Zero-energy scattering off a soft barrier

(a) In three dimensions H = −∇² + V (ħ²/2m = 1), with V = 8 − 2r² for r < 1 and V = 0 beyond. The regular zero-energy solution with ℓ = 0 has the radial part 1 − a/r outside. Enclose a.
(b) As in (a), with V = 8 − 2r³ in place of 8 − 2r².

Bounds are rounded outwards (lower ones down, upper ones up). Gaps and percentages come from the rounded numbers as printed.

(a) Write that part as f. Then f + Kf = 1, where K takes each rⁿ in Vf to (n + 3 − rⁿ⁺²)/((n + 2)(n + 3)). K is positive for the product (f, g) = ∫Vfg r²dr, and a = (1, (1 + K)⁻¹1). The Born terms are mₖ = (1, Kᵏ1).

m₀ = (1, 1) = 8/3 − 2/5 = 34/15. As K ≥ 0, a ≤ 34/15 < 2.2667.

K1 = 7/2 − 4r²/3 + r⁴/10, so m₁ = (1, K1) = 28/3 − 53/15 + 52/105 − 1/45 = 1976/315. Schwinger's a ≥ 2(1, g) − (g, (1 + K)g) with constant g gives a ≥ m₀²/(m₀ + m₁) = (34/15)²/(538/63) = 4046/6725 > 0.6016.

m₂ = (K1, K1) = 98/3 − 119/6 + 1732/315 − 319/405 + 46/825 − 1/650 = 35672216/2027025. The same step on m₀ − a = (1, K(1 + K)⁻¹1) gives a ≤ m₀ − m₁²/(m₁ + m₂) = 34/15 − (1976/315)²/(48387776/2027025) < 0.6183.

So 0.6016 ≤ a ≤ 0.6183, a gap of 2.7% of a itself. Numerically (uncertified) a ≈ 0.61461. On the same scale the lower bound misses it by 2.1%, and the upper bounds 2.2667 and 0.6183 by 269% and 0.60%. The partial sums of the Born series Σ(−1)ᵏmₖ are 2.27, −4.01 and 13.6, and it diverges, since its terms have begun to grow.

(b) m₀ = (1, 1) = 8/3 − 1/3 = 7/3. As K ≥ 0, a ≤ 7/3 < 2.3334.

K1 = 18/5 − 4r²/3 + r⁵/15, so m₁ = (1, K1) = 48/5 − 32/15 − 6/5 + 2/5 − 2/165 = 366/55. Schwinger's a ≥ 2(1, g) − (g, (1 + K)g) with constant g gives a ≥ m₀²/(m₀ + m₁) = (7/3)²/(1483/165) = 2695/4449 > 0.6057.

m₂ = (K1, K1) = 864/25 − 384/25 − 108/25 + 128/63 + 72/25 − 112/225 − 24/275 + 88/2925 − 1/1800 = 11553277/600600. The same step on m₀ − a = (1, K(1 + K)⁻¹1) gives a ≤ m₀ − m₁²/(m₁ + m₂) = 7/3 − (366/55)²/(15549997/600600) < 0.6230.

So 0.6057 ≤ a ≤ 0.6230, a gap of 2.8% of a itself. Numerically (uncertified) a ≈ 0.61917. On the same scale the lower bound misses it by 2.2%, and the upper bounds 2.3334 and 0.6230 by 277% and 0.62%. The partial sums of the Born series Σ(−1)ᵏmₖ are 2.33, −4.32 and 14.9, and it diverges, since its terms have begun to grow.